Ising triangular tube, with J₁, J₂, J₃, J₄, J₅ and h

Each cell of an infinite triangular tube has spins a, b and c, each ±1. A prime marks a spin of the previous cell. The energy is the sum over cells of w = J₁(ab + bc + ac) + J₂(aa′ + bb′ + cc′) + J₃(ab′ + bc′ + ca′) + J₄abc + J₅(aba′b′ + bcb′c′ + aca′c′) − h(a + b + c). Bound the least energy per cell, E₀, over all sequences, for (J₁, J₂, J₃, J₄, J₅, h) = (2, 5, −1, 6, 3, 14), (3, 4, 3, −2, 1, 1) and (1, 1, 2, 1, 1, 1).

A sequence is a walk v → v′ on 8 states, the last cell, and w(x) is the cost of appending x. For any function u, u(v′) − u(v) telescopes, so E₀ ≥ min [w + u(v′) − u(v)] over all steps. Any cycle's mean cost is an upper bound, and the best u reaches the minimum mean cycle.

For (2, 5, −1, 6, 3, 14), no step is cheaper than appending +++ to +−−, so E₀ ≥ 6 − 5 + 1 + 6 − 3 − 42 = −37. Howard's policy iteration chooses one step p from each state, at first the cheapest. It keeps the best cycle, reroutes the states that miss it, and solves u(v) = w − (cycle mean) + u(v′) along p. The next round takes the steps of least w + u(v′). The table gives each round's p, after rerouting, and its u.

v | w(+++) | w(++−) | w(+−+) | w(+−−) | w(−++) | w(−+−) | w(−−+) | w(−−−) | p₁ | u₁ | p₂ | u₂
+++ | −9 | −21 | −21 | 11 | −21 | 11 | 11 | 39 | ++− | 12 | ++− | 12
++− | −29 | 3 | −33 | 19 | −29 | 23 | 11 | 35 | +−+ | 0 | +−+ | 0
+−+ | −29 | −29 | 3 | 23 | −33 | 11 | 19 | 35 | −++ | 0 | −++ | 0
+−− | −37 | −17 | −21 | 43 | −29 | 11 | 7 | 43 | +++ | 8 | −++ | 4
−++ | −29 | −33 | −29 | 11 | 3 | 19 | 23 | 35 | ++− | 0 | ++− | 0
−+− | −37 | −21 | −29 | 7 | −17 | 43 | 11 | 43 | +++ | 8 | +−+ | 4
−−+ | −37 | −29 | −17 | 11 | −21 | 7 | 43 | 43 | +++ | 8 | ++− | 4
−−− | −33 | −29 | −29 | 19 | −29 | 19 | 19 | 63 | +++ | 12 | ++− | 4

Gaps are relative to the full range of the energy per cell, from the minimum to the maximum mean cycle, 96.
Round 1: repeating (+−+ −++ ++−) gives E₀ ≤ −33. A worst step, −−− → ++−, gives E₀ ≥ −29 − 12 = −41, a gap of 8.3%.
Round 2: repeating (+−+ −++ ++−) gives E₀ ≤ −33. Take u = u₂. Then no excess Δ = w + u(v′) − u(v) + 33 is negative:

v | u | Δ(+++) | Δ(++−) | Δ(+−+) | Δ(+−−) | Δ(−++) | Δ(−+−) | Δ(−−+) | Δ(−−−)
+++ | 12 | 24 | 0 | 0 | 36 | 0 | 36 | 36 | 64
++− | 0 | 16 | 36 | 0 | 56 | 4 | 60 | 48 | 72
+−+ | 0 | 16 | 4 | 36 | 60 | 0 | 48 | 56 | 72
+−− | 4 | 4 | 12 | 8 | 76 | 0 | 44 | 40 | 76
−++ | 0 | 16 | 0 | 4 | 48 | 36 | 56 | 60 | 72
−+− | 4 | 4 | 8 | 0 | 40 | 12 | 76 | 44 | 76
−−+ | 4 | 4 | 0 | 12 | 44 | 8 | 40 | 76 | 76
−−− | 4 | 8 | 0 | 0 | 52 | 0 | 52 | 52 | 96

Δ vanishes along −++ → ++− → +−+ → −++, which repeats (++− +−+ −++), so E₀ = 3J₃ − J₁ − J₂ − J₄ − J₅ − h = −33. No other cycle ties. A cheapest fault, …(++− +−+ −++) ++− −++ (++− +−+ −++)…, pays 4 on ++− → −++. Now vary h ≥ 0 alone. As E₀ is concave, certificates at the crossings and limits (not shown) prove the whole table.

a ground state | E₀ | range
(++− +−+ −++) | −19 − h | 0 ≤ h ≤ 22
(+++ ++−) | 3 − 2h | 22 ≤ h ≤ 30
(+++) | 33 − 3h | h ≥ 30

For (3, 4, 3, −2, 1, 1), no step is cheaper than appending +++ to −−−, so E₀ ≥ 9 − 12 − 9 − 2 + 3 − 3 = −14.

v | w(+++) | w(++−) | w(+−+) | w(+−−) | w(−++) | w(−+−) | w(−−+) | w(−−−) | p₁ | u₁ | p₂ | u₂
+++ | 28 | 4 | 4 | −12 | 4 | −12 | −12 | −4 | +−− | 0 | +−− | 0
++− | 10 | 10 | 2 | 2 | −10 | −10 | −10 | 6 | −+− | 2 | −+− | 2
+−+ | 10 | −10 | 10 | −10 | 2 | −10 | 2 | 6 | ++− | 4 | +−− | 2
+−− | −4 | −8 | 4 | 8 | −8 | −12 | 0 | 20 | −+− | 0 | −+− | 0
−++ | 10 | 2 | −10 | −10 | 10 | 2 | −10 | 6 | +−+ | 6 | +−− | 2
−+− | −4 | 4 | −8 | 0 | −8 | 8 | −12 | 20 | −−+ | 0 | −−+ | 0
−−+ | −4 | −8 | −8 | −12 | 4 | 0 | 8 | 20 | +−− | 0 | +−− | 0
−−− | −14 | −10 | −10 | 2 | −10 | 2 | 2 | 38 | +++ | −2 | +++ | −2

Gaps are relative to the full range, 50.
Round 1: repeating (−+− −−+ +−−) gives E₀ ≤ −12. A worst step, −++ → +−−, gives E₀ ≥ −10 − 6 = −16, a gap of 8.0%.
Round 2: repeating (−+− −−+ +−−) gives E₀ ≤ −12. Take u = u₂. Then no excess Δ = w + u(v′) − u(v) + 12 is negative:

v | u | Δ(+++) | Δ(++−) | Δ(+−+) | Δ(+−−) | Δ(−++) | Δ(−+−) | Δ(−−+) | Δ(−−−)
+++ | 0 | 40 | 18 | 18 | 0 | 18 | 0 | 0 | 6
++− | 2 | 20 | 22 | 14 | 12 | 2 | 0 | 0 | 14
+−+ | 2 | 20 | 2 | 22 | 0 | 14 | 0 | 12 | 14
+−− | 0 | 8 | 6 | 18 | 20 | 6 | 0 | 12 | 30
−++ | 2 | 20 | 14 | 2 | 0 | 22 | 12 | 0 | 14
−+− | 0 | 8 | 18 | 6 | 12 | 6 | 20 | 0 | 30
−−+ | 0 | 8 | 6 | 6 | 0 | 18 | 12 | 20 | 30
−−− | −2 | 0 | 6 | 6 | 16 | 6 | 16 | 16 | 50

Δ vanishes along −−+ → +−− → −+− → −−+, which repeats (+−− −+− −−+), so E₀ = J₄ + h − J₁ − J₂ − J₃ − J₅ = −12. No other cycle ties. A cheapest fault, …(+−− −+− −−+) ++− −−+ (+−− −+− −−+)…, pays 6 on −−+ → ++−. Now vary h ≥ 0 alone.

a ground state | E₀ | range
(+−− −+− −−+) | h − 13 | 0 ≤ h ≤ 2
(++− −++ +−+) | −9 − h | 2 ≤ h ≤ 18
(+++ ++−) | 9 − 2h | 18 ≤ h ≤ 22
(+++) | 31 − 3h | h ≥ 22

For (1, 1, 2, 1, 1, 1), no step is cheaper than appending ++− to +−−, so E₀ ≥ −1 + 1 − 6 − 1 − 1 − 1 = −9.

v | w(+++) | w(++−) | w(+−+) | w(+−−) | w(−++) | w(−+−) | w(−−+) | w(−−−) | p₁ | u₁
+++ | 13 | −1 | −1 | −3 | −1 | −3 | −3 | −1 | +−− | 2
++− | 3 | 1 | 1 | 3 | −7 | −5 | 3 | 1 | −++ | 0
+−+ | 3 | −7 | 1 | −5 | 1 | 3 | 3 | 1 | ++− | 0
+−− | −3 | −9 | −1 | 5 | −1 | −3 | 5 | 7 | ++− | −2
−++ | 3 | 1 | −7 | 3 | 1 | 3 | −5 | 1 | +−+ | 0
−+− | −3 | −1 | −1 | 5 | −9 | 5 | −3 | 7 | −++ | −2
−−+ | −3 | −1 | −9 | −3 | −1 | 5 | 5 | 7 | +−+ | −2
−−− | −5 | −7 | −7 | 3 | −7 | 3 | 3 | 17 | ++− | 0

Round 1: repeating (−++ +−+ ++−) gives E₀ ≤ −7. Take u = u₁. Then no excess Δ = w + u(v′) − u(v) + 7 is negative:

v | u | Δ(+++) | Δ(++−) | Δ(+−+) | Δ(+−−) | Δ(−++) | Δ(−+−) | Δ(−−+) | Δ(−−−)
+++ | 2 | 20 | 4 | 4 | 0 | 4 | 0 | 0 | 4
++− | 0 | 12 | 8 | 8 | 8 | 0 | 0 | 8 | 8
+−+ | 0 | 12 | 0 | 8 | 0 | 8 | 8 | 8 | 8
+−− | −2 | 8 | 0 | 8 | 12 | 8 | 4 | 12 | 16
−++ | 0 | 12 | 8 | 0 | 8 | 8 | 8 | 0 | 8
−+− | −2 | 8 | 8 | 8 | 12 | 0 | 12 | 4 | 16
−−+ | −2 | 8 | 8 | 0 | 4 | 8 | 12 | 12 | 16
−−− | 0 | 4 | 0 | 0 | 8 | 0 | 8 | 8 | 24

Δ vanishes along +−+ → ++− → −++ → +−+, which repeats (++− −++ +−+), so E₀ = −J₁ − J₂ − J₃ − J₄ − J₅ − h = −7. Other cycles, such as (++− −++ +−+ +−−), (++− −++ −−+ +−+) and (++− −+− −++ +−+), have no excess either. In all, 9 steps on 6 states lie on such cycles. The largest eigenvalue of their adjacency matrix is the root 1.6180 of x² − x − 1, whose logarithm, 0.481, is the residual entropy per cell. Now vary h ≥ 0 alone.

a ground state | E₀ | range
(++− −+− −++ −−+ +−+ +−−) | −7 | 0 ≤ h ≤ 1
(++− −++ +−+) | −6 − h | 1 ≤ h ≤ 9
(+++ ++−) | 3 − 2h | 9 ≤ h ≤ 13
(+++) | 16 − 3h | h ≥ 13